Order of two Bloch levels at H in a body-centred cubic lattice with space group Ia3̄d

A particle in the infinite continuum has H = −∇² + V, with

V = −2 C₁ + 1.5 C₂
C₁ = sin 2x cos y sin z + cyclic
C₂ = cos 4x cos 2y cos 2z + cyclic

Lengths are in units of a/2π and energies of (2πħ/a)²/2m, for a cube of side a. Reciprocal vectors G = (h, j, l) have integer entries with h + j + l even, and |G|² = h² + j² + l².

At Bloch vector k = (1, 0, 0), sector A is even under (x, y, z) → (−y, z, x + π), and odd under (−x + π, y, −z). Sector B is even under (y + π/2, −x + 3π/2, −z + π/2), and odd under (−x, y, z + π). Bound their lowest levels, E_A and E_B, and Δ = E_B − E_A. “+ cyclic” adds the two images, under x → y → z → x, of all the terms before it in its sum.

Bounds are rounded outwards (lower ones down, upper ones up), and each term in a sum's upper bound is rounded up. Percentages, and bounds on Δ for this V, come from the printed numbers.

Term by term V ≥ −(2×3 + 1.5×3) = −10.5, and subdividing the cell proves V ≥ v = −3.07.

Sector A has symmetrized waves of kinetic energy 3, 5, 9, …, of which twelve are needed.

function | kinetic energy t | mean square
f₁ = sin x sin y sin z | 3 | 1/8
f₂ = sin(2x + z) + sin(2x − z) + cyclic | 5 | 3
f₃ = sin 2x cos 2y cos z + cyclic | 9 | 3/8
f₄ = sin 3x sin y sin z + cyclic | 11 | 3/8
f₅ = sin(3x + 2y) − sin(3x − 2y) + cyclic | 13 | 3
f₆ = cos 3x sin 2y cos 2z + cyclic | 17 | 3/8
f₇ = sin 3x sin 3y sin z + cyclic | 19 | 3/8
f₈ = sin 5x sin y sin z + cyclic | 27 | 3/8
f₉ = sin 3x sin 3y sin 3z | 27 | 1/8
f₁₀ = sin 5x sin 3y sin z + cyclic | 35 | 3/8
f₁₁ = sin 5x sin y sin 3z + cyclic | 35 | 3/8
f₁₂ = sin 5x sin 3y sin 3z + cyclic | 43 | 3/8

C₁f₁ = (1/16) f₂ − (1/8) f₃ − (1/16) f₅ + (1/8) f₆
C₂f₁ = −(1/8) f₄ + (1/4) f₇ + (1/8) f₈ − (3/8) f₉ − (1/8) f₁₀ − (1/8) f₁₁ + (1/8) f₁₂
Vf₁ = −0.125 f₂ + 0.25 f₃ − 0.1875 f₄ + 0.125 f₅ − 0.25 f₆ + 0.375 f₇ + 0.1875 f₈ − 0.5625 f₉ − 0.1875 f₁₀ − 0.1875 f₁₁ + 0.1875 f₁₂

So f₁ has energy θ = 3, and squared couplings (after normalization) w₂ = 0.125²×24 = 0.375, w₃ = 0.25²×3 = 0.1875, w₄ = 0.1875²×3 = 27/256, w₅ = 0.125²×24 = 0.375, w₆ = 0.25²×3 = 0.1875, w₇ = 0.375²×3 = 0.421875, w₈ = 0.1875²×3 = 27/256, w₉ = 0.5625² = 81/256, w₁₀ = 0.1875²×3 = 27/256, w₁₁ = 0.1875²×3 = 27/256 and w₁₂ = 0.1875²×3 = 27/256. W = V − v is nonnegative with mean 3.07 in f₁, so Cauchy–Schwarz gives W ≥ |Wf₁⟩⟨Wf₁|/⟨f₁, Wf₁⟩ (Aronszajn). This rank-one term lifts the lowest level of −∇² + v from −0.07 to at least E, for any E between that and the next level, 1.93, at which Σ w/(t + v − E) ≤ 3.07²/(E + 0.07) − 3.07. At E = 1.73 the left side is 0.375/0.2 + 0.1875/4.2 + (27/256)/6.2 + 0.375/8.2 + 0.1875/12.2 + 0.421875/14.2 + 0.421875/22.2 + 0.2109375/30.2 + (27/256)/38.2 ≤ 1.875 + 0.045 + 0.018 + 0.046 + 0.016 + 0.030 + 0.020 + 0.007 + 0.003 = 2.060 and the right is at least 2.166, so E_A ≥ 1.73. V averages −1 in f₂, so f₁ + u f₂ has energy (3 − 6 u + 96 u²)/(1 + 24 u²), and u = 0.097 gives E_A ≤ 2.71.

Sector B starts at t = 1, 3, 5, …, of which twelve are needed.

function | t | mean square
g₁ = cos z + sin z | 1 | 1
g₂ = cos x sin y cos z + cos x sin y sin z | 3 | 1/4
g₃ = sin 2x cos y + sin x sin 2y | 5 | 1/2
g₄ = sin 2x cos y sin 2z + sin x sin 2y sin 2z | 9 | 1/4
g₅ = sin 2x cos y cos 2z − sin x sin 2y cos 2z | 9 | 1/4
g₆ = cos x sin y cos 3z − cos x sin y sin 3z | 11 | 1/4
g₇ = cos 2x cos 2y cos 3z − cos 2x cos 2y sin 3z | 17 | 1/4
g₈ = cos 4x cos 2y cos z − cos 2x cos 4y sin z | 21 | 1/4
g₉ = cos 4x cos 2y sin z − cos 2x cos 4y cos z | 21 | 1/4
g₁₀ = cos 4x cos 2y cos 3z + cos 2x cos 4y sin 3z | 29 | 1/4
g₁₁ = cos 4x cos 2y sin 3z + cos 2x cos 4y cos 3z | 29 | 1/4
g₁₂ = cos 2x cos 2y cos 5z + cos 2x cos 2y sin 5z | 33 | 1/4

C₁g₁ = (1/2) g₂ + (1/2) g₃ + (1/2) g₄ − (1/2) g₅ − (1/2) g₆
C₂g₁ = (1/2) g₇ + (1/2) g₈ − (1/2) g₉ + (1/2) g₁₀ + (1/2) g₁₁ + (1/2) g₁₂
Vg₁ = −g₂ − g₃ − g₄ + g₅ + g₆ + 0.75 g₇ + 0.75 g₈ − 0.75 g₉ + 0.75 g₁₀ + 0.75 g₁₁ + 0.75 g₁₂

Here θ = 1, and w₂ = 1²/4 = 0.25, w₃ = 1²/2 = 0.5, w₄ = 1²/4 = 0.25, w₅ = 1²/4 = 0.25, w₆ = 1²/4 = 0.25, w₇ = 0.75²/4 = 0.140625, w₈ = 0.75²/4 = 0.140625, w₉ = 0.75²/4 = 0.140625, w₁₀ = 0.75²/4 = 0.140625, w₁₁ = 0.75²/4 = 0.140625 and w₁₂ = 0.75²/4 = 0.140625. Now W has mean 3.07, and E = −0.23 lies between −2.07 and −0.07. The sum is 0.25/0.16 + 0.5/2.16 + 0.5/6.16 + 0.25/8.16 + 0.140625/14.16 + 0.28125/18.16 + 0.28125/26.16 + 0.140625/30.16 ≤ 1.563 + 0.232 + 0.082 + 0.031 + 0.010 + 0.016 + 0.011 + 0.005 = 1.950, against 3.07²/1.84 − 3.07 ≥ 2.052, so E_B ≥ −0.23. V averages 0 in g₂, so g₁ + u g₂ has energy (1 − 0.5 u + 0.75 u²)/(1 + 0.25 u²), and u = 0.47 gives E_B ≤ 0.89.

So far −2.94 ≤ Δ ≤ −0.84, which already puts B lower. Now let P project on a sector's n functions of least kinetic energy, listed above or not. Ritz's upper bound ignores the rest. Schur's lower bound keeps the couplings to them, but lowers V to −3.07 among them. Aronszajn's lowers W = V + 3.07 ≥ 0 to WP(PWP)⁻¹PW, and also bounds the second level, which Temple's inequality needs.

sector | n | Ritz (upper) | Schur | Aronszajn | Temple | (upper − best lower)/splitting | time
A | 1 | 3.00 | 1.61 | 1.73 | −20.90 | 66% | 5 ms
A | 3 | 2.71 | 2.50 | 2.52 | 1.24 | 9.8% | 13 ms
A | 7 | 2.595 | 2.555 | 2.556 | 2.055 | 2.0% | 6 ms
A | 16 | 2.5687 | 2.5611 | 2.5612 | 2.4048 | 0.39% | 10 ms
A | 36 | 2.56198 | 2.56185 | 2.56185 | 2.55761 | 0.0067% | 11 ms
A | 81 | 2.5618644 | 2.5618628 | 2.5618628 | 2.5617687 | 8.3×10⁻⁵% | 27 ms
B | 1 | 1.00 | −0.34 | −0.23 | no bound | 63% | 4 ms
B | 5 | 0.75 | 0.57 | 0.58 | 0.00 | 8.8% | 5 ms
B | 12 | 0.658 | 0.617 | 0.618 | 0.305 | 2.1% | 7 ms
B | 30 | 0.637 | 0.622 | 0.622 | 0.459 | 0.77% | 15 ms
B | 74 | 0.62390 | 0.62347 | 0.62348 | 0.61558 | 0.022% | 76 ms
B | 165 | 0.6235065 | 0.6235017 | 0.6235017 | 0.6233325 | 0.00025% | 0.2 s

Hence −1.9383627 ≤ Δ ≤ −1.9383563, and B is lower. Among all the levels at this k (uncertified), E_A is shared by bands 7 and 8 and E_B is shared by bands 1 to 6.

First-order perturbation theory gives Δ = −2. Second order gives 3 − 0.375/2 − 0.1875/6 − (27/256)/8 − 0.375/10 − 0.1875/14 − 0.421875/16 − 0.421875/24 − 0.2109375/32 − (27/256)/40 ≈ 2.66400 for A, which is provably too high, by about 5.3% of |Δ|. For B it gives 1 − 0.25/2 − 0.5/4 − 0.5/8 − 0.25/10 − 0.140625/16 − 0.28125/20 − 0.28125/28 − 0.140625/32 ≈ 0.62521, which is provably too high, by about 0.088% of |Δ|.

By Hellmann–Feynman, ⟨C⟩ is a level's slope in that term's amplitude. Every term has mean 0 in f₁ and g₁. The means in the converged states are uncertified, and the last column is proved.

term | mean in state A | in state B | Δ without the term
C₁ | 0.42 | 0.34 | [−1.98, −1.97]
C₂ | −0.07 | −0.04 | [−1.98, −1.97]